Bounds on the addition energy of a 12-site piece of the triangular lattice in the Hubbard model

The sites, with one orbital each, lie on a triangular grid:

   1   2
 3       4   5   6
   7   8       9
10  11
  12

The 16 nearest-neighbour bonds are 1–2, 4–5–6, 7–8, 10–11–12, 1–3, 2–4, 3–7, 4–8, 5–9, 6–9, 7–10, 7–11, 8–11 and 10–12. The Hamiltonian is H = −t Σ hᵢⱼ + U Σ nᵢ↑nᵢ↓, where hᵢⱼ = Σσ (c†ᵢσ cⱼσ + h.c.) hops along a bond. Here t = −1 and U = 6, so energies are in units of |t|.

E(N) is the lowest energy of this finite lattice model with N electrons and any spin. We bound Δ = E(11) + E(9) − 2E(10).

Bounds are rounded outwards (lower ones down, upper ones up). Differences and percentages come from the printed numbers.

The one-electron levels are −2.2426, −1.7816, −1.3924, −1.2077, −1, −0.6180, −0.4484, 0.6892, 1.0355, 1.6180, 2.2558 and 3.0923, so 10 free electrons close a shell below a gap of 0.3820. Site by site, the frontier orbitals are (0, 0, 0, 0, 0, 0.71, 0, 0, −0.71, 0, 0, 0) at −1 and (0.17, −0.42, 0.31, 0.09, 0.14, −0.09, −0.36, 0.23, −0.09, −0.45, 0.14, 0.50) at −0.6180.

energy | N = 9 | N = 10 | N = 11 | second difference
free electrons | −14.2486 | −15.2486 | −15.8666 | 0.3820
least interaction energy | 0 | 0 | 0 | 0
best determinant found (upper bounds) | −7.897 | −7.092 | −5.725 | 0.562
Lanczos vector (upper bounds) | −9.320 | −8.446 | −7.170 | 0.402

The Lanczos vectors have spins 1/2, 1 and 1/2. To prove Δ > 0, lower bounds on E(9) and E(11) must add up to more than 2×(−8.446) = −16.892. For each N we minimize ⟨H⟩ over moments for which ⟨A†B⟩ is a positive semidefinite matrix and ⟨A†(Σnᵢ − N)⟩ = 0, averaging over the symmetry (6↔9), and verify the dual solution in interval arithmetic. For N = 9 and 11 every multiplet has a member with total Sᶻ = ½, so that is fixed too. Rung 0 draws A and B from 1, cᵢσ, nᵢ, nᵢ↑nᵢ↓, cᵢ↑cᵢ↓ and the spins Sᵢ, and each later rung adds a family, all together with adjoints, spin-rotated images and i ↔ j.

rung | added | most moments | seconds | E(9) ≥ | E(10) ≥ | E(11) ≥ | Δ ≥ | Δ ≤
0 | – | 758 | 1.0 | −14.237 | −15.126 | −15.730 | −13.075 | 13.762
1 | nᵢ↓cᵢ↑ on the 12 sites | 1092 | 2.2 | −11.510 | −10.865 | −9.540 | −4.158 | 5.240
2 | Sᶻᵢcⱼ↑ + S⁻ᵢcⱼ↓ on the 16 bonds | 2928 | 22 | −10.032 | −9.341 | −8.193 | −1.333 | 2.192

No rung decides the sign of Δ, which the trial states put at 0.402. The last brackets on the three energies are 0.712, 0.895 and 1.023 wide, which makes that on Δ 3.525 wide, or 877% of the trial states' |Δ|.

Rung 2 gives these bounds when it is told less about the sector.

rung 2 with | E(9) ≥ | E(10) ≥ | E(11) ≥ | Δ ≥ | Δ ≤
no condition on Sᶻ | −10.044 | −9.341 | −8.215 | −1.367 | 2.192
only ⟨Σnᵢ⟩ = N | −10.044 | −9.341 | −8.215 | −1.367 | 2.192

These are some of the last rung's uncertified moments, with the symmetry-averaged trial states' in brackets.

moment | N = 9 | N = 10 | N = 11
⟨n₁⟩ | 0.746 (0.727) | 0.852 (0.901) | 0.928 (0.954)
⟨n₂⟩ | 0.745 (0.713) | 0.844 (0.872) | 0.923 (0.957)
⟨n₃⟩ | 0.748 (0.740) | 0.839 (0.886) | 0.913 (0.913)
⟨n₄⟩ | 0.739 (0.754) | 0.803 (0.805) | 0.887 (0.923)
⟨n₅⟩ | 0.724 (0.731) | 0.817 (0.804) | 0.931 (0.942)
⟨n₆⟩ | 0.734 (0.712) | 0.842 (0.797) | 0.952 (1.016)
⟨n₇⟩ | 0.758 (0.769) | 0.818 (0.806) | 0.891 (0.842)
Σ⟨nᵢ↑nᵢ↓⟩ | 0.272 (0.342) | 0.402 (0.462) | 0.552 (0.611)

Around other electron numbers, rung 2 gives:

N | E(N) ≥ | E(N) ≤ | Δ ≥ | trial Δ | Δ ≤
6 | −9.331 | −8.925 | – | – | –
7 | −10.055 | −9.457 | −0.723 | 0.352 | 1.548
8 | −10.306 | −9.637 | −0.813 | 0.497 | 1.835
9 | −10.032 | −9.320 | −1.007 | 0.557 | 1.981
10 | −9.341 | −8.446 | −1.333 | 0.402 | 2.192
11 | −8.193 | −7.170 | −1.308 | 0.372 | 2.418
12 | −6.307 | −5.522 | 0.230 | 2.043 | 3.613
13 | −2.621 | −1.831 | −1.072 | 0.320 | 1.900
14 | 1.573 | 2.180 | – | – | –